Blume–Emery–Griffiths model on the two-layer bcc(110) film, with J₁, J₁′, K₁, h and D

The infinite two-layer bcc(110) film consists of the integer points (x, y, z) with z = 0 or 1 and x + y + z even, with metric R² = x² + 2y² + 2z². Each site has a spin S = 0 or ±1, and H = Σ J SᵢSⱼ + Σ K Sᵢ²Sⱼ² + Σ D Sᵢ² − Σ h Sᵢ, counting each pair once, with couplings labelled by symmetry class.

class | R² | example | pairs per site
1 | 3 | (0,0,0) to (1,1,0), Δz = 0 | 2
1′ | 3 | (0,0,0) to (1,0,1), Δz = ±1 | 1

Bound the ground-state energy per site, E₀, for (J₁, J₁′, K₁, h, D) = (−6, 2, 6, 6, 3), (3, −3, 3, 4, 5) and (3, 1, 1, 1, −1).

With spatial averages M = ⟨S⟩, Q = ⟨S²⟩, C = ⟨SᵢSⱼ⟩ and X = ⟨Sᵢ²Sⱼ²⟩, the energy per site is E = 2J₁C₁ + J₁′C₁′ + 2K₁X₁ − hM + DQ. An inequality that holds in every state of a small cluster can be averaged over all the cluster's symmetry images. That makes it a linear constraint on these moments in any configuration, periodic or not. Below, a, b, c, … are the values on a cluster's sites, in order, and brackets give the classes of their pairs. Each step adds a constraint that the last optimum violates, and minimizes E again. The steps were picked from a wider search, with the final certificate known.

For (−6, 2, 6, 6, 3), E = −6M + 3Q − 12C₁ + 2C₁′ + 12X₁. Term by term, E ≥ −20 at the moments (M, Q, C₁, C₁′, X₁) = (1, 0, 1, −1, 0).
On the site a (0,0,0), the integer N = a has ⟨N⟩ = M and ⟨N²⟩ = Q, so N(N−1) ≥ 0 gives L₁ = −M + Q ≥ 0. It was −1 at the last optimum; now linear programming gives E ≥ −17 at (1, 1, 1, −1, 0).
On (0,0,0), (1,0,1) [in class 1′], (a+b−1)(a+b−2) ≥ 0 gives L₂ = 1 − 3M + Q + C₁′ ≥ 0. It was −2; now E ≥ −14 at (0, 0, 1, −1, 0).
On (0,0,0), (1,1,0) [in class 1], (a−b)(a−b−1) ≥ 0 gives L₃ = Q − C₁ ≥ 0. It was −1; now E ≥ −13 at (1, 1, 1, 1, 0).
On the sites of L₃, −ab + a²b² ≥ 0 in all 3² states, so L₄ = −C₁ + X₁ ≥ 0. It was −1; now E ≥ −2 at (0, 0, 0, −1, 0).
On the sites of L₂, (a+b)(a+b−1) ≥ 0 gives L₅ = −M + Q + C₁′ ≥ 0. It was −1; now E ≥ −3/2 at (1/2, 1/2, 1/2, 0, 1/2).
The certificate is E + 3/2 = L₁ + (3/2)L₂ + 12L₄ + (1/2)L₅, in which no term is negative. From above, a search of periodic cells suggests S = +1 where x ≡ 0 mod 2; otherwise S = 0 (4-site cell). Per cell SᵢSⱼ sums to 0 over 8 and 0 over 4 pairs, and the moments are (1/2, 1/2, 0, 0, 0), so E₀ = −3/2.
Relative to the ordering energy (a uniformly random configuration’s energy minus this one’s), 22/3 + 3/2 = 53/6, the gap went 209%, 175%, 142%, 130%, 5.7%, 0, and dropping one constraint reopens it to 5.7% (L₁), 17% (L₂), 130% (L₄) or 5.7% (L₅). The simpler choice of S = +1 everywhere has moments (1, 1, 1, 1, 1), so the certificate's nonzero term is L₅ = 1, and it lies (1/2)·1 = 1/2 above the lower bound.

For (3, −3, 3, 4, 5), E = −4M + 5Q + 6C₁ − 3C₁′ + 6X₁. With L₁ to L₅, E ≥ −9 at (0, 0, −1, 1, 0).
On the sites of L₃, (a+b)(a+b−1) ≥ 0 gives L₆ = −M + Q + C₁ ≥ 0. It was −1; now E ≥ −5 at (−1, 0, −1, 1, 0).
On the sites of L₂, (a−b)(a−b−1) ≥ 0 gives L₇ = Q − C₁′ ≥ 0. It was −1; now E ≥ −4 at (0, 1, −1, 1, 0).
On the sites of L₃, ab + a²b² ≥ 0 in all 3² states, so L₈ = C₁ + X₁ ≥ 0. It was −1; now E ≥ −2 at (1, 1, 0, 1, 0).
On the sites of L₃, (a+b−1)(a+b−2) ≥ 0 gives L₉ = 1 − 3M + Q + C₁ ≥ 0. It was −1; now E ≥ −1 at (1/2, 1/2, 0, 1/2, 0).
The certificate is E + 1 = L₆ + 3L₇ + 4L₈ + L₉ + 2X₁. Take S = +1 where y ≡ 0 mod 2; otherwise S = 0 (4-site cell). Per cell SᵢSⱼ sums to 0 over 8 and 2 over 4 pairs, which matches the optimum, so E₀ = −1.
Relative to the ordering energy, 6 + 1 = 7, the gap went 114%, 57%, 43%, 14%, 0, and dropping one constraint reopens it to 29% (L₇), 43% (L₈) or 14% (L₉). Dropping just L₆ costs nothing. For general couplings the multipliers are (3J₁′ − h + 3D)/2 on L₆, −J₁′ on L₇, 2J₁ − J₁′ − D on L₈, (h − J₁′ − D)/2 on L₉ and J₁′ + 2K₁ + D − 2J₁ on X₁. Varying h alone, the proof holds for 2 ≤ h ≤ 6. Below 2 the structure is beaten by S = 0 everywhere, with moments (0, 0, 0, 0, 0).

For (3, 1, 1, 1, −1), E = −M − Q + 6C₁ + C₁′ + 2X₁. With L₁ to L₉, E ≥ −6 at (0, 1, −1, −1, 1).
The certificate is E + 6 = L₅ + 2L₈ + 2(1 − Q) + 4(1 + C₁). Take S = −1 where x ≡ 0 mod 2; otherwise S = +1 (4-site cell). Per cell SᵢSⱼ sums to −8 over 8 and −4 over 4 pairs, which matches the optimum, so E₀ = −6.
Relative to the ordering energy, 2/9 + 6 = 56/9, dropping one constraint reopens the gap to 32% (L₈). Dropping just L₅ costs nothing. For general couplings the multipliers are J₁′ on L₅, h − J₁′ on L₆, 2K₁ on L₈, h − D on (1 − Q) and 2J₁ + J₁′ − 2K₁ − h on (1 + C₁). Varying h alone, the proof holds for 1 ≤ h ≤ 5.

The searches whose results were kept took 0.2 s.